Elementary eigenfunctions of an electron and the charges 7 and −2 at E = −1/2

An electron in ℝ³ has H = −½Δ − 7/r_A + 2/r_B in atomic units, with A and B fixed R apart. In ξ = (r_A+r_B)/R and η = (r_B−r_A)/R, some eigenfunctions are an exponential times a polynomial. At which distances does that happen for axial angular momentum 2 and energy −1/2? Which levels are these, and what bounds follow at other R?

Bounds are rounded outwards (lower ones down, upper ones up). Slacks come from the printed bounds.

Put p = (1/2)R and ψ = (x+iy)²f(ξ)g(η), with AB along z. Then 2r_Ar_B(H + 1/2) acts on fg as X + Y, where
X = −(ξ²−1)∂² − 6ξ∂ + p²(ξ²−1) − 10pξ and Y = −(1−η²)∂² + 6η∂ + p²(1−η²) − 18pη,
the last coefficients being R times the charges' sum 5 and difference 9. A solution needs Xf = αf and Yg = −αg. With s = ξ − 1, X acts as follows on the powers of s that multiply e^(−ps):
1 → −4p − 4ps,
s → −6 − 6s − 2ps²,
s² → −16s + (4p − 14)s².
So it keeps polynomials of degree 2. In w = −η − 1, −Y has the same form, and keeps those of degree 6:
1 → −12p − 12pw,
w → −6 + (−8p − 6)w − 10pw²,
w² → −16w + (−4p − 14)w² − 8pw³,
w³ → −30w² − 24w³ − 6pw⁴,
w⁴ → −48w³ + (4p − 36)w⁴ − 4pw⁵,
w⁵ → −70w⁴ + (8p − 50)w⁵ − 2pw⁶,
w⁶ → −96w⁵ + (12p − 66)w⁶.

The leading minors of α minus the first tridiagonal matrix are
α + 4p,
α² + 4pα + 6α,
α³ + 20α² − 16p²α + 84α − 128p².
The leading minors of α minus the second tridiagonal matrix begin
α + 12p,
α² + 20pα + 6α + 96p²,
α³ + 24pα² + 20α² + 176p²α + 144pα + 84α + 384p³ − 576p²,
α⁴ + 24pα³ + 44α³ + 176p²α² + 480pα² + 564α² + 384p³α − 1152p²α + 2016pα + 2016α − 13824p³ − 13824p².
Eliminating α, the two determinants share a root, for p ≠ 0, exactly when 165888p¹⁰ − 15668352p⁸ + 457493120p⁶ − 4135028400p⁴ + 36543150p² + 9577693125 = 0. That has 4 positive roots. The zeros of f on ξ > 1 and of g on |η| < 1 then say which level it is, by Sturm's theorem, and it is named after its united-atom limit.

p ≈ 1.297, R₀ in [2.5934, 2.5935], α ≈ −15.38: f ≈ (ξ+0.60)(ξ−0.07)e^(−pξ) has no node and g ≈ (η+8.58)(η+5.75)(η+3.76)(η+2.26)(η−0.14)(η−0.69)e^(pη) has 2 nodes, so this is 5gδ.
p ≈ 4.194, R₀ in [8.387, 8.3871], α ≈ 12.02: f ≈ (ξ−1.28)(ξ−1.82)e^(−pξ) has 2 nodes and g ≈ (η+3.25)(η+2.41)(η+1.84)(η+1.43)(η+1.16)(η−0.78)e^(pη) has one node, so this is 6fδ.
p ≈ 5.422, R₀ in [10.844, 10.845], α ≈ −7.81: f ≈ (ξ+0.78)(ξ−1.35)e^(−pξ) has one node and g ≈ (η+2.46)(η+1.83)(η+1.42)(η+1.16)(η−0.63)(η−0.87)e^(pη) has 2 nodes, so this is 6gδ.
p ≈ 6.869, R₀ in [13.738, 13.739], α ≈ −34.40: f ≈ (ξ+0.87)(ξ+0.61)e^(−pξ) has no node and g ≈ (η+1.90)(η+1.44)(η+1.16)(η−0.51)(η−0.76)(η−0.92)e^(pη) has 3 nodes, so this is 6hδ.

By the virial theorem the product RE falls along a level as R grows. So (−1/2)R₀/R is a lower bound at every R < R₀, and an upper bound at every R > R₀. Here it is beside enclosures from long Laguerre and Legendre series with proved tails, the slack being its distance from their nearer end:
level | R | bound | enclosure | slack/(−E)
5gδ | 2.5 | E ≥ −0.5187 | [−0.4990, −0.4989] | 3.9%
5gδ | 2.7 | E ≤ −0.4802 | [−0.5014, −0.5013] | 4.2%
6fδ | 8 | E ≥ −0.5242 | [−0.4944, −0.4943] | 6.0%
6fδ | 9 | E ≤ −0.4659 | [−0.5084, −0.5083] | 8.3%
6gδ | 10 | E ≥ −0.5423 | [−0.4878, −0.4877] | 11%
6gδ | 11 | E ≤ −0.4929 | [−0.5022, −0.5021] | 1.8%
6hδ | 13 | E ≥ −0.5285 | [−0.4892, −0.4891] | 8.0%
6hδ | 15 | E ≤ −0.4579 | [−0.5164, −0.5163] | 11%